Temple and Lehmann bounds for a three-quarter-power potential for strangeonium in the s wave

In the continuum in three dimensions, H = −2∇² + V(r), in GeV and GeV⁻¹, for two quarks of mass 0.5, with V(r) = −0.6/r^(3/4) + 0.3r^(3/4). Bound the lowest level E with ℓ = 0, using N-term polynomials in r times r e^(−0.4r) or in r² times r e^(−0.06r²) as reduced radial functions. Errors are relative to the kinetic energy.

Bounds are rounded outwards (lower ones down, upper ones up), and Temple's parameter ρ is rounded down. Errors and the gap come from the printed numbers.

Temple's bound, E ≥ ⟨H⟩ − σ²/(ρ − ⟨H⟩) with σ² = ⟨H²⟩ − ⟨H⟩², follows from (H − E)(H − ρ) ≥ 0. It needs a ρ above ⟨H⟩ and no higher than the rest of this sector's spectrum. Interval arithmetic shows V ≥ 1.7889 − 0.00787968/sinh²(0.16r) − 1.8304 sech²(0.16r). That Pöschl–Teller potential, a constant plus 2[α²s(s − 1)/sinh²(αr) − α²b(b + 1) sech²(αr)] with α = 0.16, s = 0.81 and b = 5.5, adds 2[−α²(b − s − 2n)²] to that constant for n nodes. It therefore has its second level at 1.7889 + 2[−(0.16·2.69)²] ≈ 1.4184, so take ρ = 1.41. For reference, node counting gives 0.7745964 < E < 0.7745965, with a kinetic energy near 0.376. The tables give the N-term Ritz upper bound, that state's variance and Temple bound, and Lehmann's lower bound. Brackets give errors from the middle of the node count's interval.

For u = r e^(−0.4r), Hu/u = 1.6/r − 0.6/r^(3/4) − 0.32 + 0.3r^(3/4). ⟨1/r⟩ = 2/5 = 0.4, ⟨1/r^(3/4)⟩ ≈ 0.4792020 and ⟨r^(3/4)⟩ ≈ 2.614378, so ⟨H⟩ ≈ 0.816792. The square is 2.56/r² − 1.92/r^(7/4) + 0.36/r^(3/2) − 1.024/r + 0.384/r^(3/4) + 0.96/r^(1/4) − 0.2576 − 0.192r^(3/4) + 0.09r^(3/2), so ⟨H²⟩ ≈ 0.819200 − 0.588843 + 0.114144 − 0.409600 + 0.184014 + 0.730124 − 0.257600 − 0.501961 + 0.731513 ≈ 0.82099 and σ² ≈ 0.1538. Temple subtracts 0.1538/0.5932 ≈ 0.2593.
With u normalized and ru added, the matrices of 1, H and H² are S ≈ [[1, 3.75], [3.75, 18.75]], H ≈ [[0.816792, 3.26782], [3.26782, 20.5439]] and G ≈ [[0.82099, 2.71138], [2.71138, 26.6394]]. From the unrounded entries, Ritz's equation is λ² − 2.42136λ + 1.30164 ≈ 0. Lehmann's bound, the best Temple bound in the span, is the root below ρ of det(G − ρH − λ(H − ρS)), here λ² − 7.42730λ + 4.84759 ≈ 0.
N | Ritz | its σ² | its Temple bound | Lehmann
1 | 0.817 (11%) | 0.154 | 0.557 (58%) | 0.557 (58%)
2 | 0.806 (8.4%) | 0.253 | 0.387 (103%) | 0.723 (14%)
3 | 0.7882 (3.6%) | 0.0756 | 0.666 (29%) | 0.7675 (1.9%)
4 | 0.77641 (0.48%) | 0.00487 | 0.7687 (1.6%) | 0.7730 (0.42%)
6 | 0.77480 (0.054%) | 0.00277 | 0.7704 (1.1%) | 0.77390 (0.19%)
8 | 0.774611 (0.0039%) | 0.000137 | 0.77439 (0.055%) | 0.77442 (0.047%)
At N = 8 (0.1 s), the Ritz state's innermost 1% of probability carries 66% of σ², and its outermost 1% carries 22%. The node count's ρ = 1.475 would take Lehmann's bound to 0.774516 (0.021%).

For u = r e^(−0.06r²), Hu/u = −0.6/r^(3/4) + 0.72 + 0.3r^(3/4) − 0.0288r². ⟨1/r^(3/4)⟩ ≈ 0.4798221, ⟨r^(3/4)⟩ ≈ 2.382638 and ⟨r²⟩ = 25/2 = 12.5, so ⟨H⟩ ≈ 0.786898. The square is 0.36/r^(3/2) − 0.864/r^(3/4) + 0.1584 + 0.432r^(3/4) + 0.03456r^(5/4) + 0.09r^(3/2) − 0.041472r² − 0.01728r^(11/4) + 0.00082944r⁴, so ⟨H²⟩ ≈ 0.101491 − 0.414566 + 0.158400 + 1.029300 + 0.155462 + 0.564342 − 0.518400 − 0.643312 + 0.216000 ≈ 0.64872 and σ² ≈ 0.02951. Temple subtracts 0.02951/0.6231 ≈ 0.04736.
Adding r²u gives S ≈ [[1, 12.5], [12.5, 260.417]], H ≈ [[0.786898, 9.96962], [9.96962, 288.537]] and G ≈ [[0.648717, 8.36033], [8.36033, 367.534]]. From the unrounded entries, Ritz's equation is λ² − 2.34449λ + 1.22549 ≈ 0. Lehmann's is λ² − 2.76012λ + 1.49443 ≈ 0.
N | Ritz | its σ² | its Temple bound | Lehmann
1 | 0.787 (3.3%) | 0.0295 | 0.739 (9.5%) | 0.739 (9.5%)
2 | 0.787 (3.3%) | 0.0296 | 0.739 (9.5%) | 0.739 (9.5%)
3 | 0.7778 (0.85%) | 0.0165 | 0.751 (6.3%) | 0.757 (4.7%)
4 | 0.7769 (0.61%) | 0.0143 | 0.754 (5.5%) | 0.757 (4.7%)
6 | 0.77555 (0.25%) | 0.00978 | 0.760 (3.9%) | 0.762 (3.4%)
8 | 0.77513 (0.14%) | 0.00754 | 0.763 (3.1%) | 0.7647 (2.6%)
At N = 8 (0.2 s), the Ritz state's innermost 1% of probability carries 70% of σ², and its outermost 1% carries 3%.

With ρ = 1.41, the tables give at best 0.77442 ≤ E ≤ 0.774611, a gap of 0.051%.